Weighted clusters for the spin-1/2 XXZ model on a four-coordinated cubic net, J = (0.3, 1), Δ = −0.5

Spins 1/2 sit on an infinite four-coordinated cubic net. Its 3D cell has twelve sites (A1 to A12), and A11(1,0,0) is A11 shifted by (1,0,0) cells. Each cell's 24 bonds form two symmetry classes:
class 1, J₁ = 0.3: A1–A3, A1–A4, A2–A6, A2–A7, A3–A4, A5–A8, A5–A9, A6–A7, A8–A9, A10–A11(1,0,0), A10–A12(1,0,0), A11–A12 (making triangles)
class 2, J₂ = 1: A1–A2, A1–A5, A2–A11, A3–A7(1,0,1), A3–A10, A4–A9(0,−1,1), A4–A12(0,−1,0), A5–A11, A6–A9(0,−1,0), A6–A12(0,−1,−1), A7–A8(−1,0,0), A8–A10(0,0,−1) (making squares)
H = Σ J (SˣᵢSˣⱼ + SʸᵢSʸⱼ + Δ SᶻᵢSᶻⱼ) counts each bond once, with Δ = −0.5 and ħ = 1. Bound the ground-state energy per site, e.

Bounds are rounded outwards (lower ones down, upper ones up), and a tiny safety margin can shift even round values. Unless stated otherwise, gaps and percentages come from the printed numbers.

Let t₁, t₂ be the means of ⟨SˣSˣ + SʸSʸ⟩ over each class and z₁, z₂ those of ⟨SᶻSᶻ⟩ over each class. Then e = 0.3 t₁ + t₂ − 0.15 z₁ − 0.5 z₂. One bond splits by its total Sᶻ, with levels −0.1125, 0.1875, −0.0375 in class 1; −0.375, 0.625, −0.125 in class 2. Term by term, e ≥ −0.1125 − 0.375 = −0.4875.

Any state bounds e from above. These repeat a unit along the given cell vectors, perhaps with commuting or disjoint gates on top, so that interval arithmetic can evaluate them on the infinite lattice.
optimized unit | repeated by | e ≤
24 unentangled spins | (1,1,0) (1,0,1) (0,1,1) | −0.2875 + 10⁻⁶
24 spins with 48 commuting gates exp(−iθSᶻSᶻ), one a bond, in local axes | (1,1,0) (1,0,1) (0,1,1) | −0.2991
one 16-site and one 8-site cluster | (1,1,0) (1,0,1) (0,1,1) | −0.3080
one 16-site and one 8-site cluster joined by seven 3-site gates | (1,1,0) (1,0,1) (0,1,1) | −0.3086

For Anderson's cluster bound, spread one cell's total couplings, 3.6 for t₁, 12 for t₂, −1.8 for z₁ and −6 for z₂, over the matching terms in a cluster, to make an operator W. Averaged over its symmetry copies, ⟨W⟩ = 12e in the ground state, so e ≥ λ/12 for its lowest eigenvalue λ. The weights can be tuned, and other terms added with weights that cancel over equivalent places, since neither changes that average. These are six of 50 clusters tried with tuned weights, each the best trade-off of bound and simplicity in its size range, except V, picked as a weaker contrast:
I, A1 with its four neighbours and one further site: A1, A2, A5, A11, A3, A4
II, A1 with its four neighbours and three further sites: A1, A2, A5, A11, A3, A4, A12, A10(−1,0,0)
III, A1 with its four neighbours and five further sites: A1, A2, A5, A11, A3, A4, A6, A8, A7, A9
IV, a class-1 triangle with its six neighbours and three further sites: A1, A3, A4, A2, A5, A10, A12(0,−1,0), A7(1,0,1), A9(0,−1,1), A11, A6(0,0,1), A8(0,0,1)
V, an octagon with four of its twelve neighbours: A1, A3, A10, A11(1,0,0), A2(1,0,0), A7(1,0,0), A8, A5, A4, A9, A6(1,0,0), A12(1,0,0)
VI, a 9-site ring with five of its twelve neighbours: A1, A2, A11, A12, A4(0,1,0), A9(0,0,1), A8(0,0,1), A10, A3, A5, A4, A10(−1,0,0), A6(0,1,1), A7(1,0,1)

The table has certified lower bounds on e, with the number of free weights in brackets. The gap is from a row's best bound to the best trial state's energy, relative to that energy's magnitude, 0.3086.
cluster | sites | bonds by class | equal weights | tuned weights | added pair terms | added four-site terms | gap | seconds
I | 6 | 3+4 | −0.3341 | −0.3253 (4) | −0.3252 (6) | −0.3252 (8) | 5.4% | 0.3
II | 8 | 6+4 | −0.3341 | −0.3245 (2) | −0.3244 (4) | −0.3244 (5) | 5.1% | 0.7
III | 10 | 9+4 | −0.3341 | −0.3228 (10) | −0.3227 (28) | not run | 4.6% | 1
IV | 12 | 3+12 | −0.3233 | −0.3213 (2) | −0.3208 (4) | not run | 4.0% | 1
V | 12 | 12+4 | −0.3888 | −0.3863 (2) | none free | not run | 25% | 0.9
VI | 14 | 7+12 | −0.3228 | −0.3198 (16) | −0.3177 (68) | not run | 2.9% | 52
On VI, tuned weights close 21% of the gap from −0.3228 and added pair terms 15%. The 10 sites of III beat the 12 of V by 0.0636.

Number the sites of IV from 1 to 12. Each row's terms share its weight evenly.
for | terms | equal weight | mean in a ground state of that W | tuned weight
t₁ | 1–2, 1–3, 2–3 | 3.6 | −0.116 | 3.6
t₂ | 1–4, 1–5, 2–6, 2–8, 3–7, 3–9 | 6 | −0.325 | 11.2
t₂ | 4–10, 5–10, 6–12, 7–11, 8–12, 9–11 | 6 | −0.343 | 0.8
z₁ | 1–2, 1–3, 2–3 | −1.8 | −0.002 | −1.8
z₂ | 1–4, 1–5, 2–6, 2–8, 3–7, 3–9 | −3 | −0.082 | −6.2
z₂ | 4–10, 5–10, 6–12, 7–11, 8–12, 9–11 | −3 | −0.098 | 0.2
Equal weights let t₂ be −0.343 on 4–10 but −0.325 on the equivalent 1–4. Tuning gives these two terms the weights 0.13 and 1.9, and both means become −0.332 in a mixture of the tuned W's lowest states. For total Sᶻ = 0, 1, 2, 3, 4, W's lowest levels are −3.8552, −3.7844, −3.6873, −3.5594, −3.0641, and no other sector goes below the least of them. With these rounded weights, interval Cholesky factorization proves W ≥ −3.8552, so e ≥ −0.3213.

That optimum still tells apart operators that the lattice makes equivalent. Added terms equalize the sets (a) and (b) in turn.
set | added terms | mean just before its turn | weight
(a) | SˣSˣ + SʸSʸ on 1–10, 2–12, 3–11 | 0.283 | −3.4
(a) | SˣSˣ + SʸSʸ on 4–5, 6–8, 7–9 | 0.291 | 3.4
(b) | Sᶻ₁Sᶻ₁₀, Sᶻ₂Sᶻ₁₂, Sᶻ₃Sᶻ₁₁ | −0.037 | −2.7
(b) | Sᶻ₄Sᶻ₅, Sᶻ₆Sᶻ₈, Sᶻ₇Sᶻ₉ | −0.036 | 2.7
The six earlier weights are now 3.6, 14.2, −2.2, −1.8, −8.8, 2.8. With this rounding, W ≥ −3.8494, so e ≥ −0.3208, a gain of 0.0005. With unrounded weights, the two steps bring 64% and 36% of the gain.

The best lower bound is the table's entry for VI with added pair terms, whose certificate isn't printed. So −0.3177 ≤ e ≤ −0.3086, which is 0.0211 to 0.0302 below the unentangled state's −0.2875. Diagonalizing 12 sites with periods (1,0,0) (0,1,0) (0,0,1) gives an uncertified −0.3020, which the upper bound rules out for the infinite lattice.
uncertified mean | optimum of cluster VI | best trial state | difference × coefficient in e
t₁ | −0.1032 | −0.0927 | 0.0032
t₂ | −0.3284 | −0.3158 | 0.0126
z₁ | −0.0007 | −0.0001 | −0.0001
z₂ | −0.0832 | −0.0697 | −0.0068
The last column adds up to 0.0089, which differs from cluster VI's gap of 0.0091 owing to rounding.

Retuning cluster IV, without added terms, at other values of Δ gives these bounds, beside its uncertified means:
Δ | e ≥ | t₁ | t₂ | z₁ | z₂
−1.1 | −0.3576 | 0.00 | 0.00 | 0.25 | 0.25
−0.9 | −0.2926 | −0.01 | −0.02 | 0.23 | 0.23
−0.7 | −0.3052 | −0.11 | −0.32 | 0.003 | −0.07
−0.3 | −0.3398 | −0.10 | −0.34 | −0.01 | −0.10
−0.1 | −0.3606 | −0.10 | −0.34 | −0.01 | −0.11
0.3 | −0.4090 | −0.09 | −0.34 | −0.02 | −0.13
Used as a trial state at another Δ, the original ground state has energy e + (0.3 z₁ + z₂)(Δ + 0.5), which can't be below that row's bound. Since e ≤ −0.3086, Δ = 0.3 gives 0.3 z₁ + z₂ ≥ (−0.4090 + 0.3086)/0.8 ≥ −0.126 and Δ = −0.9 gives 0.3 z₁ + z₂ ≤ (−0.2926 + 0.3086)/(−0.4) ≤ −0.040.